Weighted clusters for the spin-1/2 ring-exchange model on the line graph of the martini lattice, J = (1, 1, 1), K = 0.1

Spins 1/2 sit on the infinite line graph of the martini lattice (a site on each of its bonds, with two sites joined if those bonds meet). Its 2D cell has six sites (A1 to A3, B1 to B3), and A2(1,−1) is A2 shifted by (1,−1) cells. Each cell's twelve bonds form three symmetry classes:
class 1, J₁ = 1: A1–B1, A1–B2, A2–B1, A2–B3, A3–B2, A3–B3 (making hexagons)
class 2, J₂ = 1: B1–B2, B1–B3, B2–B3 (making triangles)
class 3, J₃ = 1: A1–A2(1,−1), A1–A3(0,−1), A2–A3(−1,0) (making triangles)
H = Σ J Sᵢ·Sⱼ + K Σ R counts each bond once, with K = 0.1 and ħ = 1. Each cell has a term R on the rings A1–B1–B3–B2, A2–B1–B2–B3 and A3–B2–B1–B3. It is the cyclic permutation of the four spins plus its inverse. Bound the ground-state energy per site, e.

Bounds are rounded outwards (lower ones down, upper ones up). Gaps and percentages come from the printed numbers.

Let c₁, c₂, c₃ be the means of ⟨S·S⟩ over each class and r that of ⟨R⟩ over the rings. Then e = c₁ + 0.5 c₂ + 0.5 c₃ + 0.05 r. One bond has S·S = −3/4, 1/4 at total spin 0, 1, with levels −0.75, 0.25. R lies between −2 and 2. Term by term, e ≥ −2 × 0.75 − (1/2) × 0.2 = −1.6000.

Any state bounds e from above. These repeat a unit along the given cell vectors, perhaps with commuting or disjoint gates on top, so that interval arithmetic can evaluate them on the infinite lattice.
optimized unit | repeated by | e ≤
24 unentangled spins | (2,0) (0,2) | −0.2494
one 12-site cluster | (1,0) (1,−2) | −0.4559
two 12-site clusters joined by four 3-site gates | (2,0) (0,2) | −0.4568

For Anderson's cluster bound, spread one cell's total couplings, 6 for c₁, 3 for c₂, 3 for c₃ and 0.3 for r, over the matching terms in a cluster, to make an operator W. Averaged over its symmetry copies, ⟨W⟩ = 6e in the ground state, so e ≥ λ/6 for its lowest eigenvalue λ. The weights can be tuned, and other terms added with weights that cancel over equivalent places, since neither changes that average. These are six of 48 clusters tried with tuned weights, each the best trade-off of bound and simplicity in its size range, except V, picked as a weaker contrast:
I, a class-1 bond with its five neighbours: A1, B1, B2, B3, A3(0,−1), A2(1,−1), A2
II, B1 with its four neighbours and four further sites: B1, B2, B3, A1, A2, A3(−1,0), A3(0,−1), A1(−1,1), A2(1,−1)
III, B1 with its four neighbours and six further sites: B1, B2, B3, A1, A2, A3(−1,0), A3(0,−1), A1(−1,1), A2(1,−1), B1(1,−1), B1(−1,1)
IV, a class-3 triangle with its six neighbours and three further sites: A1, A3(0,−1), A2(1,−1), B1, B2, B2(0,−1), B3(0,−1), B1(1,−1), B3(1,−1), B3, B1(0,−1), B2(1,−1)
V, a 9-site ring with four of its nine neighbours: A1, B1, A2, A3(−1,0), B2(−1,0), A1(−1,0), A2(0,−1), B3(0,−1), A3(0,−1), B2(0,−1), B3(−1,0), B1(−1,0), B1(0,−1)
VI, a class-1 bond with its five neighbours and seven further sites: A1, B1, B2, B3, A3(0,−1), A2(1,−1), A2, A3, B3(0,−1), B2(0,−1), A3(−1,0), A1(−1,1), B3(1,−1), B1(0,−1)

The table has certified lower bounds on e, with the number of free weights in brackets. The gap is from a row's best bound to the best trial state's energy, relative to 0.4693, that state's depth below the infinite-temperature energy 0.0125.
cluster | sites | bonds by class | equal weights | tuned weights | added pair terms | added four-site terms | gap | seconds
I | 7 | 4+3+3 | −0.5935 | −0.5029 (8) | −0.5006 (12) | −0.4977 (38) | 8.7% | 0.2
II | 9 | 4+3+6 | −0.5935 | −0.4949 (4) | −0.4943 (7) | −0.4929 (27) | 7.7% | 0.4
III | 11 | 6+3+6 | −0.6251 | −0.4949 (5) | −0.4943 (10) | −0.4928 (36) | 7.7% | 2
IV | 12 | 6+9+3 | −0.5764 | −0.4931 (1) | none free | none free | 7.7% | 0.5
V | 13 | 10+6+3 | −0.6387 | −0.5970 (8) | −0.5949 (24) | not run | 29% | 2
VI | 14 | 9+6+6 | −0.6258 | −0.4915 (21) | −0.4892 (65) | not run | 6.9% | 18
On VI, tuned weights close 79% of the gap from −0.6258 and added pair terms 1.4%. The 11 sites of III beat the 13 of V by 0.1021.

Number the sites of IV from 1 to 12. Each row's terms share its weight evenly.
for | terms | equal weight | mean in a ground state of that W | tuned weight
c₁ | 1–4, 1–5, 2–6, 2–7, 3–8, 3–9 | 6 | −0.454 | 6
c₂ | 4–5, 6–7, 8–9 | 1 | 0.250 | 2.275
c₂ | 4–10, 5–10, 6–11, 7–11, 8–12, 9–12 | 2 | −0.464 | 0.725
c₃ | 1–2, 1–3, 2–3 | 3 | −0.161 | 3
r | 1–4–10–5, 2–6–11–7, 3–8–12–9 | 0.3 | 1.413 | 0.3
Equal weights let c₂ be −0.464 on 4–10 but 0.250 on the equivalent 4–5. Tuning gives these two terms the weights 0.12 and 0.76, and both means become 0.085 in a mixture of the tuned W's lowest states. For total Sᶻ = 0, 1, 2, 3, 4, W's lowest levels are −2.9584, −2.9584, −2.9455, −2.9069, −1.4307, and no other sector goes below the least of them. With these rounded weights, interval Cholesky factorization proves W ≥ −2.9585, so e ≥ −0.4931.

The best lower bound is the table's entry for VI with added pair terms, whose certificate isn't printed. So −0.4892 ≤ e ≤ −0.4568, which is 0.2074 to 0.2398 below the unentangled state's −0.2494. Diagonalizing 18 sites with periods (1,1) (1,−2) gives an uncertified −0.4847.
uncertified mean | optimum of cluster VI | best trial state | difference × coefficient in e
c₁ | −0.3909 | −0.4098 | −0.0189
c₂ | 0.0853 | 0.1071 | 0.0109
c₃ | −0.1493 | −0.0569 | 0.0462
r | −1.3250 | −1.4419 | −0.0058
The last column adds up to 0.0324, which is cluster VI's gap.

Retuning cluster IV, without added terms, at other values of K gives these bounds, beside its uncertified means:
K | e ≥ | c₁ | c₂ | c₃ | r
−0.5 | −0.7023 | −0.25 | −0.25 | −0.18 | 0.96
−0.3 | −0.6071 | −0.25 | −0.25 | −0.19 | 0.94
−0.1 | −0.5170 | −0.24 | −0.25 | −0.21 | 0.85
0.3 | −0.6438 | −0.36 | 0.04 | −0.11 | −1.64
0.5 | −0.8158 | −0.32 | −0.01 | −0.09 | −1.79
0.9 | −1.1881 | −0.26 | −0.07 | −0.07 | −1.91
Used as a trial state at another K, the original ground state has energy e + (0.5 r)(K − 0.1), which can't be below that row's bound. Since e ≤ −0.4568, K = 0.5 gives r ≥ (−0.8158 + 0.4568)/0.2 ≥ −1.795 and K = −0.1 gives r ≤ (−0.5170 + 0.4568)/(−0.1) ≤ 0.602.